Counting the levels of FHe¹⁰⁺ under −5.12 at R = 2.5

An electron in ℝ³ has H = −½Δ − 9/r_A − 2/r_B in atomic units, with A and B fixed 2.5 apart. How many states, not counting spin, lie below E = −5.12?

Intervals for energies are rounded outwards (lower ends down, upper ends up). The percentage comes from the printed numbers.

The united atom, of charge 11, has n < 55/16 there, or 1 + 4 + 9 = 14 states. The classical phase space holds 10.1. None of this is a proof.

With ξ = (r_A+r_B)/2.5, η = (r_B−r_A)/2.5 and axial angular momentum ±m, 2r_Ar_B(H + 5.12) splits into
X = −∂(ξ²−1)∂ + m²/(ξ²−1) + 16(ξ²−1) − 27.5ξ and Y = −∂(1−η²)∂ + m²/(1−η²) + 16(1−η²) − 17.5η.
Its positive prefactor keeps the number of negative directions, so each pair of eigenvalues with αᵢ + βⱼ < 0 is one level under −5.12, whose united-atom name has l = j+m and n = i+l+1. On Laguerre and Legendre series X and Y are diagonal plus squares. Dropping all squares gives αᵢ ≥ 8(2i+m+1) − m²/4 − 9185/256 and βⱼ ≥ l(l+1) − 17.5. Keeping the squares among the first N and L coefficients raises these floors, and setting the other coefficients to zero gives ceilings. That brackets the number of levels at each m:
N | L | m=0 | m=1 | m=2 | m≥3 | states | time
0 | 0 | 0–16 | 0–10 | 0–6 | 0–2 | 0–52 | 1 ms
2 | 3 | 4–12 | 1–5 | 0–1 | 0 | 6–24 | 5 ms
3 | 5 | 4–8 | 3 | 1 | 0 | 12–16 | 8 ms
4 | 7 | 5–6 | 3 | 1 | 0 | 13–14 | 9 ms
5 | 9 | 5 | 3 | 1 | 0 | 13 | 10 ms

Here are the eigenvalues, each certified to a unit in its last place, and the last β with which each α has a negative sum. All of them grow with m, so the first empty m ends the list.
m = 0: α = −22.38, −8.84, 8.71, …; β = −8.40, 8.14, 19.38, 22.51, …. −22.38 pairs up to 19.38 (1sσ to 3dσ); −8.84 pairs up to 8.14 (2sσ, 3pσ).
m = 1: α = −16.83, −0.99, 18.20, …; β = 0.84, 15.39, 23.88, …. −16.83 pairs up to 15.39 (2pπ, 3dπ); −0.99 pairs up to 0.84 (3pπ).
m = 2: α = −11.0, 6.8, …; β = 10.3, 22.9, …. −11.0 pairs up to 10.3 (3dδ).
m = 3: α = −5.0, …; β = 20.1, …. No sum is negative.
That makes exactly 5 + 2×(3 + 1) = 13 states.

Compared with the united atom, 3sσ has risen above −5.12. The last level in is 3pπ, in [−5.147, −5.146], and the first out is 4fσ, in [−5.070, −5.069]. Phase space was 22% too low.

At R = 1.25, X's last terms become 4(ξ²−1) − 13.75ξ, and Y's 4(1−η²) − 8.75η.
m = 0: α = −13.2, −6.9, 2.8, 15.0, …; β = −3.7, 4.9, 9.7, 14.8, …. −13.2 pairs up to 9.7 (1sσ to 3dσ); −6.9 pairs up to 4.9 (2sσ, 3pσ); 2.8 pairs up to −3.7 (3sσ).
m = 1: α = −11.5, −2.9, 8.2, …; β = 1.6, 8.9, 14.8, …. −11.5 pairs up to 8.9 (2pπ, 3dπ); −2.9 pairs up to 1.6 (3pπ).
m = 2: α = −9.4, 0.9, …; β = 7.4, 14.7, …. −9.4 pairs up to 7.4 (3dδ).
m = 3: α = −7.0, …; β = 14.4, …. No sum is negative.
That makes exactly 6 + 2×(3 + 1) = 14 states. From R = 2.5, the list gains 3sσ.

At R = 5, X's last terms become 64(ξ²−1) − 55ξ, and Y's 64(1−η²) − 35η.
m = 0: α = −41.6, −12.4, 21.0, …; β = −17.9, 14.6, 42.7, …. −41.6 pairs up to 14.6 (1sσ, 2pσ); −12.4 pairs up to −17.9 (2sσ).
m = 1: α = −28.1, 3.4, …; β = −0.6, 29.8, …. −28.1 pairs up to −0.6 (2pπ).
m = 2: α = −14.4, …; β = 16.7, …. No sum is negative.
That makes exactly 3 + 2×(1) = 5 states. From R = 2.5, the list loses 3dδ, 3dπ, 3dσ, 3pπ and 3pσ.